Two-electron density-matrix bounds for trans-diphosphene (HPPH), (12e, 10o)

The model geometry is planar C2h, with these bond lengths in Å: P1–P2 2.03; P1–H1, P2–H2 1.44. Angle: H1–P1–P2 94°. Dihedral: H1–P1–P2–H2 180°. H is the Coulomb Hamiltonian of 12 electrons in the 10 natural orbitals of a ¹Ag CASSCF/cc-pVDZ solution, with 10 inner orbitals (4 ag, 1 bg, 1 au, 4 bu) kept full. This finite model is defined by its integrals in double precision, and its lower bounds say nothing about the continuum.

Orbitals (C2h labels; main atomic weights):
1 (ag): mainly s; P 3s 86%
2 (bu): mixed; P 3s 71%, P 3p 20%
3 (bu): mixed; P 3p 61%, H 1s 38%
4 (ag): σ(P1–P2); P 3p 82%, H 1s 15%
5 (ag): σ(P–H, P–P); P 3p 62%, H 1s 36%
6 (au): π(P1–P2); P 3p 99%
7 (bg): π*(P1–P2); P 3p 100%
8 (bu): σ*(P–H, P–P); P 3p 72%, H 1s 25%
9 (bu): σ*(P–H, P–P); P 3p 44%, H 1s 29%
10 (ag): mixed; P 3p 53%, H 1s 40%

The determinant Φ with occupations |2222220000⟩ lies at −682.6099 hartree. E is H's lowest singlet eigenvalue, in millihartree (mEh) from there, and −E will be called the correlation energy. How closely does each positivity condition bound E, and what does it forbid?

Energy bounds are rounded outwards (lower ones down, upper ones up). The gaps and percentages that follow come from the printed numbers, and are rounded down where marked ≥.

⟨H⟩ is linear in the one- and two-electron density matrices (the moments), so its minimum under conditions that every state obeys is a lower bound, here certified in interval arithmetic. The minimizing moments are called the optimum. With annihilators a, occupations n = a†a and their total N, ⟨B†B⟩ ≥ 0 for any linear combination B of monomials aa (D), a†a† (Q) or a†a (G). For aaa (T1) or a†aa (T2), the three-electron terms cancel in ⟨B†B + BB†⟩ ≥ 0. The moments are spin-invariant, and obey the sum rules ⟨X(N − 12)⟩ = ⟨XS_z⟩ = 0 for X = 1 or a†a. So the 12 electrons form 21 singlet and 45 triplet pairs, and the 8 holes 10 and 18. The 803 distinct moments fill blocks of these sizes.
operators | Ag | Bg | Au | Bu
D, Q, spin 0 | 22 | 8 | 8 | 17
D, Q, spin 1 | 12 | 8 | 8 | 17
G, spin 0 | 34 | 16 | 16 | 34
G, spin 1 | 34 | 16 | 16 | 34
T1, spin 1/2 | 100 | 65 | 65 | 100
T1, spin 3/2 | 32 | 28 | 28 | 32
T2, spin 1/2 | 304 | 196 | 196 | 304
T2, spin 3/2 | 132 | 93 | 93 | 132

H couples Φ by V = 101 mEh to a function with occupations |2222202000⟩ that lies Δ = 359 above it, so those two alone reach about Δ/2 − √(V² + Δ²/4) = −26. Full CI (3,620 ¹Ag functions) gives a state Ψ with the leading weights |2222220000⟩ 0.900, |2222202000⟩ 0.040, |2221211100⟩ 0.0051, |2212120101⟩ 0.0049, |2222111100⟩ 0.0044, |2221120110⟩ 0.0039 and occupations 1.993, 1.990, 1.976, 1.971, 1.967, 1.895, 0.112, 0.041, 0.028, 0.027. Ψ proves E ≤ −93.079 and is numerically exact, so a lower bound's gap to that is its own slack. Among cheaper upper bounds, CISD (102 functions) gives −86.4, CISDT (479 functions) gives −87.4 and CISDTQ (1,449 functions) gives −92.898.

In the ladder, Pauli caps each spin orbital at one electron. An eigenvalue is the least value of a condition's mean square over B with coefficients of norm 1, and the last column has those below −10⁻⁵ of the next two conditions, at each optimum.
conditions | E ≥ | gap | gap over −E | seconds | eigenvalues
D | −9450 | 9356.921 | 10053% | 0.6 | Q −4.9, G −29
D+Pauli | −6003 | 5909.921 | 6349% | 0.5 | Q −1.0, G −9.7
DQ | −807 | 713.921 | 767% | 0.5 | G −2.6, T1 −0.46
DG | −141.3 | 48.221 | 52% | 0.7 | Q −0.099, T1 −0.091
DQG | −114.5 | 21.421 | 23% | 0.8 | T1 −0.010, T2 −0.017
DQG+T1 | −104.97 | 11.891 | 13% | 2.1 | T2 −0.0080
DQG+T2 | −93.685 | 0.606 | 0.65% | 13 | –
DQG+T1+T2 | −93.685 | 0.606 | 0.65% | 14 | –

D alone lets orbital 1 [mainly s] hold 4.26 electrons, and Pauli closes 37% of the D gap.

The D+Pauli optimum violates Q, for example on orbitals 2, 3 [mixed]. For B = a†₂↑a†₃↑, B†B = (1−n₂↑)(1−n₃↑) = 1 − n₂↑ − n₃↑ + n₂↑n₃↑ has the rounded mean 0.000 in Ψ, but −0.937 in that optimum. In all, Q closes 88% of the D+Pauli gap. Imposing this inequality alone gives E ≥ −5949, or 1.0% of the gain from Q. All of Q on these 2 orbitals gives E ≥ −5935, or 1.3% of that gain.

The DQ optimum violates G, for example on orbitals 6 [π(P1–P2)] and 7 [π*(P1–P2)]. For B = a†₆↑a₇↑, B†B = (1−n₆↑)n₇↑ = n₇↑ − n₆↑n₇↑ has the mean 0.051 in Ψ, but −0.510 in that optimum. In all, G closes 97% of the DQ gap. Imposing this inequality alone gives E ≥ −803, or 0.6% of the gain from G. All of G on these 2 orbitals gives E ≥ −795, or 1.7% of that gain.

The DG optimum violates Q, for example on orbitals 4 [σ(P1–P2)], 6 [π(P1–P2)] and 7 [π*(P1–P2)]. Take B₁ = a†₇↑a†₇↓, B₂ = a†₆↑a†₆↓ and B₃ = a†₄↑a†₄↓.
rounded mean of | Ψ | DG
B₁†B₁ = (1−n₇↑)(1−n₇↓) = 1 − n₇↑ − n₇↓ + n₇↑n₇↓ | 0.934 | 0.892
B₂†B₂ = (1−n₆↑)(1−n₆↓) = 1 − n₆↑ − n₆↓ + n₆↑n₆↓ | 0.043 | 0.057
B₃†B₃ = (1−n₄↑)(1−n₄↓) = 1 − n₄↑ − n₄↓ + n₄↑n₄↓ | 0.005 | −0.002
B₁†B₂ = a₇↓a₇↑a†₆↑a†₆↓ = a†₆↑a†₆↓a₇↓a₇↑ | −0.199 | −0.229
B₁†B₃ = a₇↓a₇↑a†₄↑a†₄↓ = a†₄↑a†₄↓a₇↓a₇↑ | −0.021 | −0.055
B₂†B₃ = a₆↓a₆↑a†₄↑a†₄↓ = a†₄↑a†₄↓a₆↓a₆↑ | 0.005 | −0.024
The last column's −0.002 for B₃ is already impossible, and the cross terms make it worse. For B = B₁ + 2B₂ + 2B₃, ⟨B†B⟩ = 0.892 + 4×0.057 − 4×0.002 − 4×0.229 − 4×0.055 − 8×0.024 = −0.216, against 0.286 in Ψ. In all, Q closes 56% of the DG gap. Imposing this 3×3 block alone gives E ≥ −140.8, or 1.9% of the gain from Q. All of Q on these 3 orbitals gives E ≥ −140.7, or 2.2% of that gain.

The DQG optimum violates T1, for example on orbitals 2 [mixed], 4 [σ(P1–P2)], 6 [π(P1–P2)] and 7 [π*(P1–P2)]. Take B₁ = a₆↑a₂↓a₂↑, B₂ = a₆↑a₄↓a₄↑ and B₃ = a₇↓a₇↑a₆↑ (braces are anticommutators).
rounded mean of | Ψ | DQG
{B₁†, B₁} = n₂↑n₂↓n₆↑ + (1−n₂↑)(1−n₂↓)(1−n₆↑) = 1 − n₂↑ − n₂↓ − n₆↑ + n₂↑n₂↓ + n₂↑n₆↑ + n₂↓n₆↑ | 0.9411 | 0.9328
{B₂†, B₂} = n₄↑n₄↓n₆↑ + (1−n₄↑)(1−n₄↓)(1−n₆↑) | 0.9285 | 0.9153
{B₃†, B₃} = n₆↑n₇↑n₇↓ + (1−n₆↑)(1−n₇↑)(1−n₇↓) | 0.0041 | 0.0057
{B₁†, B₂} = [n₆↑ + (1−n₆↑)]a†₂↑a†₂↓a₄↓a₄↑ = a†₂↑a†₂↓a₄↓a₄↑ | 0.0031 | 0.0067
{B₁†, B₃} = [n₆↑ + (1−n₆↑)]a†₂↑a†₂↓a₇↓a₇↑ = a†₂↑a†₂↓a₇↓a₇↑ | −0.0447 | −0.0779
{B₂†, B₃} = [n₆↑ + (1−n₆↑)]a†₄↑a†₄↓a₇↓a₇↑ = a†₄↑a†₄↓a₇↓a₇↑ | −0.0210 | −0.0467
For B = B₁ + B₂ + 12B₃, the last column gives ⟨B†B + BB†⟩ = 0.9328 + 0.9153 + 144×0.0057 + 2×0.0067 − 24×0.0779 − 24×0.0467 = −0.3081, against 0.8894 in Ψ. In all, T1 closes 44% of the DQG gap. Imposing this 3×3 block alone gains next to nothing. All of T1 on these 4 orbitals gains next to nothing.

The DQG optimum violates T2, for example on orbitals 5 [σ(P–H, P–P)], 6 [π(P1–P2)], 7 [π*(P1–P2)] and 8, 9 [σ*(P–H, P–P)]. Take B₁ = a†₆↓a₉↑a₈↑, B₂ = a†₇↓a₉↑a₅↑ and B₃ = a†₇↓a₈↑a₅↑.
rounded mean of | Ψ | DQG
{B₁†, B₁} = (1−n₆↓)n₈↑n₉↑ + n₆↓(1−n₈↑)(1−n₉↑) = n₆↓ − n₆↓n₈↑ − n₆↓n₉↑ + n₈↑n₉↑ | 0.9204 | 0.9238
{B₂†, B₂} = n₅↑(1−n₇↓)n₉↑ + (1−n₅↑)n₇↓(1−n₉↑) | 0.0091 | 0.0040
{B₃†, B₃} = n₅↑(1−n₇↓)n₈↑ + (1−n₅↑)n₇↓(1−n₈↑) | 0.0110 | 0.0024
{B₁†, B₂} = [n₉↑ + (1−n₉↑)]a†₇↓a†₈↑a₆↓a₅↑ = a†₇↓a†₈↑a₆↓a₅↑ | −0.0388 | −0.0434
{B₁†, B₃} = −[n₈↑ + (1−n₈↑)]a†₇↓a†₉↑a₆↓a₅↑ = −a†₇↓a†₉↑a₆↓a₅↑ | −0.0276 | −0.0403
{B₂†, B₃} = [n₅↑(1−n₇↓) − (1−n₅↑)n₇↓]a†₉↑a₈↑ = (n₅↑ − n₇↓)a†₉↑a₈↑ | 0.0023 | −0.0026
For B = B₁ + 7B₂ + 8B₃, the last column gives ⟨B†B + BB†⟩ = 0.9238 + 49×0.0040 + 64×0.0024 − 14×0.0434 − 16×0.0403 − 112×0.0026 = −0.2702, against 1.3431 in Ψ. In all, T2 closes 97% of the DQG gap. Imposing this 3×3 block alone gains next to nothing. All of T2 on these 5 orbitals gives E ≥ −114.2, or 1.4% of the gain from T2.

The DQG+T1 optimum violates T2, for example on orbitals 1 [mainly s], 2 [mixed], 6 [π(P1–P2)], 7 [π*(P1–P2)] and 9 [σ*(P–H, P–P)]. Take B₁ = a†₇↓a₂↑a₁↑, B₂ = a†₂↓a₉↑a₆↑, B₃ = a†₂↓a₇↑a₁↑ and B₄ = a†₁↓a₇↑a₂↑, with {B₁†, B₂} = {B₂†, B₄} = 0.
rounded mean of | Ψ | DQG+T1
{B₁†, B₁} = n₁↑n₂↑(1−n₇↓) + (1−n₁↑)(1−n₂↑)n₇↓ = n₇↓ + n₁↑n₂↑ − n₁↑n₇↓ − n₂↑n₇↓ | 0.9389 | 0.9326
{B₂†, B₂} = (1−n₂↓)n₆↑n₉↑ + n₂↓(1−n₆↑)(1−n₉↑) | 0.0500 | 0.0513
{B₃†, B₃} = n₁↑(1−n₂↓)n₇↑ + (1−n₁↑)n₂↓(1−n₇↑) | 0.0041 | 0.0057
{B₄†, B₄} = (1−n₁↓)n₂↑n₇↑ + n₁↓(1−n₂↑)(1−n₇↑) | 0.0034 | 0.0026
{B₁†, B₃} = −[n₁↑ + (1−n₁↑)]a†₂↑a†₂↓a₇↓a₇↑ = −a†₂↑a†₂↓a₇↓a₇↑ | 0.0447 | 0.0639
{B₁†, B₄} = [n₂↑ + (1−n₂↑)]a†₁↑a†₁↓a₇↓a₇↑ = a†₁↑a†₁↓a₇↓a₇↑ | −0.0196 | −0.0237
{B₂†, B₃} = [(1−n₂↓) + n₂↓]a†₆↑a†₉↑a₇↑a₁↑ = a†₆↑a†₉↑a₇↑a₁↑ | 0.0056 | 0.0083
{B₃†, B₄} = −[n₇↑ + (1−n₇↑)]a†₁↑a†₁↓a₂↓a₂↑ = −a†₁↑a†₁↓a₂↓a₂↑ | −0.0018 | −0.0035
For B = B₁ + 2B₂ − 13B₃ − 8B₄, the last column gives ⟨B†B + BB†⟩ = 0.9326 + 4×0.0513 + 169×0.0057 + 64×0.0026 − 26×0.0639 + 16×0.0237 − 52×0.0083 − 208×0.0035 = −0.1743, against 0.5352 in Ψ. In all, T2 closes 95% of the DQG+T1 gap. Imposing this 4×4 block alone gives E ≥ −104.87, or 0.9% of the gain from T2. All of T2 on these 5 orbitals gives E ≥ −104.57, or 3.5% of that gain.

The optima's moments, here and above, are uncertified. In this selection, n with no arrow counts both spins, and S is an orbital's spin.
rounded mean of | Ψ | DQG+T1+T2 | DQG+T1 | DQG | DQ
n₁ | 1.993 | 1.993 | 1.989 | 1.985 | 1.854
n₂ | 1.990 | 1.989 | 1.985 | 1.978 | 1.731
n₃ | 1.976 | 1.976 | 1.974 | 1.969 | 1.254
n₄ | 1.971 | 1.970 | 1.959 | 1.958 | 1.171
n₅ | 1.967 | 1.967 | 1.962 | 1.959 | 1.193
n₆ | 1.895 | 1.894 | 1.886 | 1.880 | 1.173
n₇ | 0.112 | 0.113 | 0.131 | 0.154 | 1.041
n₈ | 0.041 | 0.042 | 0.049 | 0.048 | 0.953
n₉ | 0.028 | 0.029 | 0.034 | 0.034 | 0.789
n₁₀ | 0.027 | 0.027 | 0.032 | 0.035 | 0.841
a†₇↑a†₇↓a₆↓a₆↑ | −0.199 | −0.199 | −0.205 | −0.204 | −0.424
a†₈↑a†₈↓a₅↓a₅↑ | −0.055 | −0.055 | −0.060 | −0.059 | −0.030
a†₇↑a†₇↓a₂↓a₂↑ | −0.045 | −0.045 | −0.064 | −0.078 | −0.095
S₆·S₇ | −0.010 | −0.010 | −0.010 | −0.009 | 0.692
S₈·S₁₀ | −0.005 | −0.005 | −0.004 | −0.004 | 0.129

So −93.685 ≤ E ≤ −93.079. CISD provably holds at least 86.4/114.5 ≥ 75.4% of the correlation energy by DQG, and 86.4/93.685 ≥ 92.2% by DQG+T1+T2.